Charge transfer with three strictly correlated electrons on 10 sites of a square lattice

A finite lattice model has three electrons, at most one per site. The sites are A (1,0), B (2,0), C (3,0), D (0,1), E (2,1), F (3,1), G (1,2), H (2,2), J (3,2), K (2,3):

    A B C
  D   E F
    G H J
      K

The Coulomb pair energy 36/r is rounded to w = 36, 25, 18, 16, 13, 12, 11 at squared distances r² = 1, 2, 4, 5, 8, 9, 10. For 0 ≤ x ≤ 0.8 the mean occupations are ρ = A 0.2, B 0.35, C 0.15, D 0.1, E 0.8 − x, F 0.35, G 0.3, H 0.5, J 0.25, K x. A plan is a mixture of configurations (lists of occupied sites) with these means, and V(x) is the least mean repulsion of any plan.

The pair energies are
   B  C  D  E  F  G  H  J  K
A 36 18 25 25 16 18 16 13 11
B    36 16 36 25 16 18 16 12
C       11 25 36 13 16 18 11
D          18 12 25 16 11 13
E             36 25 36 25 18
F                16 25 36 16
G                   36 18 25
H                      36 36
J                         25

Lower bounds. For a potential u on the sites, let c be the least of repulsion minus summed u over the 120 configurations. Averaging over a plan gives V(x) ≥ c + Σ u_i ρ_i(x), a line of slope u_K − u_E. Each u below is optimal at the stated x, and a configuration that attains c is in brackets.
1. At x = 0, u = (9, 22, 9, 0, 45, 23, 14, 28, 14, 4) has c = 77 − 82 = −5 (AEH) and Σuρ = 76.6 − 41x, so V ≥ 71.6 − 41x.
2. At x = 0.8, u = (4, 7, 4, 0, 23, 14, 18, 34, 20, 20) has c = 57 − 52 = 5 (AFH) and Σuρ = 54.55 − 3x, so V ≥ 59.55 − 3x.
3. Lines 1 and 2 cross at x ≈ 0.32, where u = (5, 16, 5, 0, 34, 18, 19, 35, 16, 16) has c = 54 − 55 = −1 (AEK) and Σuρ = 68.05 − 18x, so V ≥ 67.05 − 18x.
4. Lines 1 and 3 cross at x ≈ 0.20, where u = (7, 18, 7, 0, 38, 18, 14, 28, 12, 5) has c = 77 − 73 = 4 (AEH) and Σuρ = 66.65 − 33x, so V ≥ 70.65 − 33x.
5. Lines 2 and 3 cross at x = 0.5, where u = (4, 9, 6, 0, 27, 16, 20, 36, 20, 20) has c = 57 − 56 = 1 (AFH) and Σuρ = 61.05 − 7x, so V ≥ 62.05 − 7x.
6. Lines 1 and 4 cross at x ≈ 0.12, where u = (7, 19, 7, 0, 42, 21, 14, 28, 12, 5) has c = 77 − 77 = 0 (AEH) and Σuρ = 71.25 − 37x, so V ≥ 71.25 − 37x.
7. Lines 3 and 4 cross at x = 0.24, where u = (7, 18, 7, 0, 38, 18, 20, 34, 12, 11) has c = 77 − 79 = −2 (AEH) and Σuρ = 71.45 − 27x, so V ≥ 69.45 − 27x.
8. Lines 3 and 5 cross at x ≈ 0.45, where u = (4, 15, 6, 0, 33, 22, 20, 36, 20, 20) has c = 57 − 62 = −5 (AFH) and Σuρ = 70.05 − 13x, so V ≥ 65.05 − 13x.
9. Lines 2 and 5 cross at x ≈ 0.63, where u = (5, 8, 5, 0, 25, 14, 19, 34, 19, 20) has c = 54 − 50 = 4 (AEK) and Σuρ = 56.9 − 5x, so V ≥ 60.9 − 5x.
10. Lines 1 and 6 cross at x ≈ 0.09, where u = (9, 21, 9, 0, 44, 23, 14, 28, 14, 5) has c = 77 − 81 = −4 (AEH) and Σuρ = 75.45 − 39x, so V ≥ 71.45 − 39x.
11. Lines 3 and 7 cross at x ≈ 0.27, where u = (6, 17, 6, 0, 37, 18, 20, 38, 16, 16) has c = 54 − 59 = −5 (AEK) and Σuρ = 72.95 − 21x, so V ≥ 67.95 − 21x.
12. Lines 3 and 8 cross at x = 0.4, where u = (4, 15, 5, 0, 33, 21, 19, 35, 19, 19) has c = 57 − 60 = −3 (AFH) and Σuρ = 68.5 − 14x, so V ≥ 65.5 − 14x.
13. Lines 5 and 9 cross at x ≈ 0.58, where u = (4, 8.5, 5, 0, 26, 15, 19, 34.5, 19, 19.5) has c = 57 − 53.5 = 3.5 (AFH) and Σuρ = 58.275 − 6.5x, so V ≥ 61.775 − 6.5x.
14. Lines 3 and 12 cross at x ≈ 0.39, where u = (4, 15, 5, 0, 33, 18, 19, 35, 16, 16) has c = 57 − 57 = 0 (AFH) and Σuρ = 66.7 − 17x, so V ≥ 66.7 − 17x.

Upper bounds. At both ends, and wherever the highest line changes, a plan attains it:
x = 0: 0.2 BFH + 0.15 BEH + 0.15 EFG + 0.1 AEH + 0.1 AEJ + 0.1 CEG + 0.1 DEJ + 0.05 CEH + 0.05 EGJ costs 0.2·68 + 0.15·90 + 0.15·77 + 0.1·77 + 0.1·63 + 0.1·63 + 0.1·54 + 0.05·77 + 0.05·68 = 71.6.
Lines 1 and 10, x = 0.15/2 = 0.075: 0.275 BFH + 0.175 AEH + 0.125 EGJ + 0.1 CEG + 0.1 DEJ + 0.075 BEK + 0.075 EFG + 0.05 CEH + 0.025 AEJ costs 0.275·68 + 0.175·77 + 0.125·68 + 0.1·63 + 0.1·54 + 0.075·66 + 0.075·77 + 0.05·77 + 0.025·63 = 68.525.
Lines 10 and 6, x = 0.2/2 = 0.1: 0.3 BFH + 0.15 AEH + 0.15 EGJ + 0.1 CEG + 0.1 DEJ + 0.05 AEK + 0.05 BEK + 0.05 CEH + 0.05 EFG costs 0.3·68 + 0.15·77 + 0.15·68 + 0.1·63 + 0.1·54 + 0.05·54 + 0.05·66 + 0.05·77 + 0.05·77 = 67.55.
Lines 6 and 4, x = 0.6/4 = 0.15: 0.35 BFH + 0.2 EGJ + 0.15 AEK + 0.1 CEG + 0.05 AEH + 0.05 CEH + 0.05 DEH + 0.05 DEJ costs 0.35·68 + 0.2·68 + 0.15·54 + 0.1·63 + 0.05·77 + 0.05·77 + 0.05·70 + 0.05·54 = 65.7.
Lines 4 and 7, x = 1.2/6 = 0.2: 0.3 BFH + 0.25 EGJ + 0.15 AEK + 0.05 AFH + 0.05 BDH + 0.05 CEG + 0.05 CEH + 0.05 CEK + 0.05 DEH costs 0.3·68 + 0.25·68 + 0.15·54 + 0.05·57 + 0.05·50 + 0.05·63 + 0.05·77 + 0.05·54 + 0.05·70 = 64.05.
Lines 7 and 11, x = 1.5/6 = 0.25: 0.25 BFH + 0.25 EGJ + 0.15 CEK + 0.1 AEK + 0.1 AFH + 0.05 BDH + 0.05 BGH + 0.05 DEH costs 0.25·68 + 0.25·68 + 0.15·54 + 0.1·54 + 0.1·57 + 0.05·50 + 0.05·70 + 0.05·70 = 62.7.
Lines 11 and 3, x = 0.9/3 = 0.3: 0.25 EGJ + 0.2 BFH + 0.15 AFH + 0.15 CEK + 0.1 BDH + 0.05 AEK + 0.05 BHK + 0.05 EGK costs 0.25·68 + 0.2·68 + 0.15·57 + 0.15·54 + 0.1·50 + 0.05·54 + 0.05·66 + 0.05·68 = 61.65.
Lines 3 and 14, x = 0.35: 0.2 AFH + 0.2 EGJ + 0.15 BFH + 0.15 CEK + 0.1 BHK + 0.05 BDH + 0.05 BGJ + 0.05 DEK + 0.05 EGK costs 0.2·57 + 0.2·68 + 0.15·68 + 0.15·54 + 0.1·66 + 0.05·50 + 0.05·50 + 0.05·49 + 0.05·68 = 60.75.
Lines 14 and 12, x = 1.2/3 = 0.4: 0.2 AFH + 0.15 BHK + 0.15 CEK + 0.15 EGJ + 0.1 BFH + 0.1 BGJ + 0.05 DEK + 0.05 DFH + 0.05 EGK costs 0.2·57 + 0.15·66 + 0.15·54 + 0.15·68 + 0.1·68 + 0.1·50 + 0.05·49 + 0.05·53 + 0.05·68 = 59.9.
Lines 12 and 8, x = 0.45: 0.2 AFH + 0.2 BHK + 0.15 BGJ + 0.15 CEK + 0.1 DFH + 0.1 EGJ + 0.05 EFK + 0.05 EGK costs 0.2·57 + 0.2·66 + 0.15·50 + 0.15·54 + 0.1·53 + 0.1·68 + 0.05·70 + 0.05·68 = 59.2.
Lines 8 and 5, x = 3/6 = 0.5: 0.2 AFH + 0.2 BHK + 0.15 BGJ + 0.15 CEK + 0.1 DFH + 0.05 EGJ + 0.05 EGK + 0.05 EJK + 0.05 FGK costs 0.2·57 + 0.2·66 + 0.15·50 + 0.15·54 + 0.1·53 + 0.05·68 + 0.05·68 + 0.05·68 + 0.05·57 = 58.55.
Lines 5 and 13, x = 0.275/0.5 = 0.55: 0.2 AFH + 0.2 BHK + 0.15 BGJ + 0.1 CEK + 0.1 EJK + 0.1 FGK + 0.05 CDH + 0.05 DFH + 0.05 EGK costs 0.2·57 + 0.2·66 + 0.15·50 + 0.1·54 + 0.1·68 + 0.1·57 + 0.05·43 + 0.05·53 + 0.05·68 = 58.2.
Lines 13 and 9, x = 0.875/1.5 = 7/12: 13/60 BHK + 0.2 AFH + 0.15 FGK + 2/15 BGJ + 7/60 EJK + 1/12 CDH + 1/15 CEK + 1/60 DEK + 1/60 EGK costs (13/60)·66 + 0.2·57 + 0.15·57 + (2/15)·50 + (7/60)·68 + (1/12)·43 + (1/15)·54 + (1/60)·49 + (1/60)·68 = 3479/60.
Lines 9 and 2, x = 1.35/2 = 0.675: 0.225 BHK + 0.175 FGK + 0.125 BGJ + 0.125 EJK + 0.1 AFH + 0.1 CDH + 0.075 AFK + 0.05 CHK + 0.025 AHK costs 0.225·66 + 0.175·57 + 0.125·50 + 0.125·68 + 0.1·57 + 0.1·43 + 0.075·43 + 0.05·63 + 0.025·63 = 57.525.
x = 0.8: 0.25 BHK + 0.2 FGK + 0.15 AJK + 0.15 CHK + 0.1 BGJ + 0.1 DFH + 0.05 AFK costs 0.25·66 + 0.2·57 + 0.15·49 + 0.15·63 + 0.1·50 + 0.1·53 + 0.05·43 = 57.15.
Mixing neighbouring plans attains it in between, so V is exact throughout. Its greatest sag below its end-to-end chord is 4.53, and relative to that the largest gap was 61% with 2 lines, 14% with 3, 11% with 4, 6.0% with 5 to 7, 2.2% with 8 to 10, 1.1% with 11 and 0.83% with 12 or 13.

At a kink two potentials are optimal, so their difference stops a combination of counts n from fluctuating:
x | slope | in every optimal plan
0.075 | −41 → −39 | n(K) − n(BE) = −1
0.1 | −39 → −37 | n(DGHK) = 1
0.15 | −37 → −33 | 4n(E) + 3n(F) + n(B) = 4, and also n(BE) = 1
0.2 | −33 → −27 | n(GHK) = 1
0.25 | −27 → −21 | 6n(K) + 5n(HJ) + n(DFG) = 6, and also n(HJK) = 1
0.3 | −21 → −18 | n(DFJK) − 2n(EH) = −1
0.35 | −18 → −17 | n(ABE) = 1
0.4 | −17 → −14 | n(FJK) = 1
0.45 | −14 → −13 | n(ABDE) = 1
0.5 | −13 → −7 | n(BEF) = 1
0.55 | −7 → −6.5 | 2n(AD) + n(BK) − n(H) = 1
7/12 | −6.5 → −5 | 2n(A) + n(K) − n(BH) − 2n(EF) = −1
0.675 | −5 → −3 | 2n(J) + n(DFHK) − n(E) = 2
For any bias b between −33 and −27, V(x) − bx is least at x = 0.2.